The least kinetic energy at given moments

(a) A state of a particle on the line has ⟨y⟩ = 74/41, ⟨y²⟩ = 174/41, ⟨y³⟩ = 501/41 and ⟨y⁴⟩ = 3405/82, where y = e^(−x). Bound the least possible value T of ‖∇ψ‖² for such a state, with ‖ψ‖ = 1.
(b) As in (a), with ⟨y⟩ = 49/59, ⟨y²⟩ = 219/236, ⟨y³⟩ = 609/472 and ⟨y⁴⟩ = 4035/1888.

Bounds are rounded outwards (lower ones down, upper ones up). Gaps and percentages come from the rounded numbers as printed.

(a) Every real W(x) gives T ≥ ⟨W′ − W²⟩. For W = ΣaᵢWᵢ that is a·b − a·Ma, with bᵢ = ⟨Wᵢ′⟩ and Mᵢⱼ = ⟨WᵢWⱼ⟩, and it is largest at Ma = b/2.

Take W₁ = 1:
  b₁ = 0
  M₁₁ = 1
That gains nothing.

Add W₂ = y:
  b₂ = ⟨−y⟩ = −74/41
  M₁₂ = ⟨y⟩ = 74/41
  M₂₂ = ⟨y²⟩ = 174/41
The best field is W = 1369/829 − 1517y/1658, so T ≥ (−(1517/1658)·(−74/41))/2 = 1369/1658 > 0.82569.

Add W₃ = y²:
  b₃ = ⟨−2y²⟩ = −348/41
  M₁₃ = ⟨y²⟩ = 174/41
  M₂₃ = ⟨y³⟩ = 501/41
  M₃₃ = ⟨y⁴⟩ = 3405/82
The best field is W = −1629y²/55144 − 85847y/110288 + 84385/55144, so T ≥ (−(85847/110288)·(−74/41) − (1629/55144)·(−348/41))/2 > 0.82781.

The given moments are those of ψ = (1 + 3y)φ with φ = y e^(−y), as follows from ⟨yⁿ⁺¹⟩/⟨yⁿ⟩ = (n + 2)/2 under φ². In those averages
  norm = ⟨9y² + 6y + 1⟩ = 27/2 + 6 + 1 = 41/2
  kinetic = ⟨9y⁴ − 30y³ + 19y² + 10y + 1⟩ = 135/2 − 90 + 57/2 + 10 + 1 = 17
so T ≤ 17/(41/2) = 34/41 < 0.82927.

So 0.82781 ≤ T ≤ 0.82927, a gap of 0.18% of the upper bound. The successive lower bounds 0.82569 and 0.82781 reach 99.57% and 99.82% of it.

(b) Take W₁ = 1:
  b₁ = 0
  M₁₁ = 1
That gains nothing.

Add W₂ = y:
  b₂ = ⟨−y⟩ = −49/59
  M₁₂ = ⟨y⟩ = 49/59
  M₂₂ = ⟨y²⟩ = 219/236
The best field is W = 4802/3317 − 5782y/3317, so T ≥ (−(5782/3317)·(−49/59))/2 = 2401/3317 > 0.72384.

Add W₃ = y²:
  b₃ = ⟨−2y²⟩ = −219/118
  M₁₃ = ⟨y²⟩ = 219/236
  M₂₃ = ⟨y³⟩ = 609/472
  M₃₃ = ⟨y⁴⟩ = 4035/1888
The best field is W = −46512y²/298217 − 418390y/298217 + 390638/298217, so T ≥ (−(418390/298217)·(−49/59) − (46512/298217)·(−219/118))/2 > 0.72732.

The given moments are those of ψ = (1 + 3y)φ with φ = y e^(−2y), as follows from ⟨yⁿ⁺¹⟩/⟨yⁿ⟩ = (n + 2)/4 under φ². In those averages
  norm = ⟨9y² + 6y + 1⟩ = 27/8 + 3 + 1 = 59/8
  kinetic = ⟨36y⁴ − 48y³ + 4y² + 8y + 1⟩ = 135/8 − 18 + 3/2 + 4 + 1 = 43/8
so T ≤ (43/8)/(59/8) = 43/59 < 0.72882.

So 0.72732 ≤ T ≤ 0.72882, a gap of 0.21% of the upper bound. The successive lower bounds 0.72384 and 0.72732 reach 99.32% and 99.79% of it.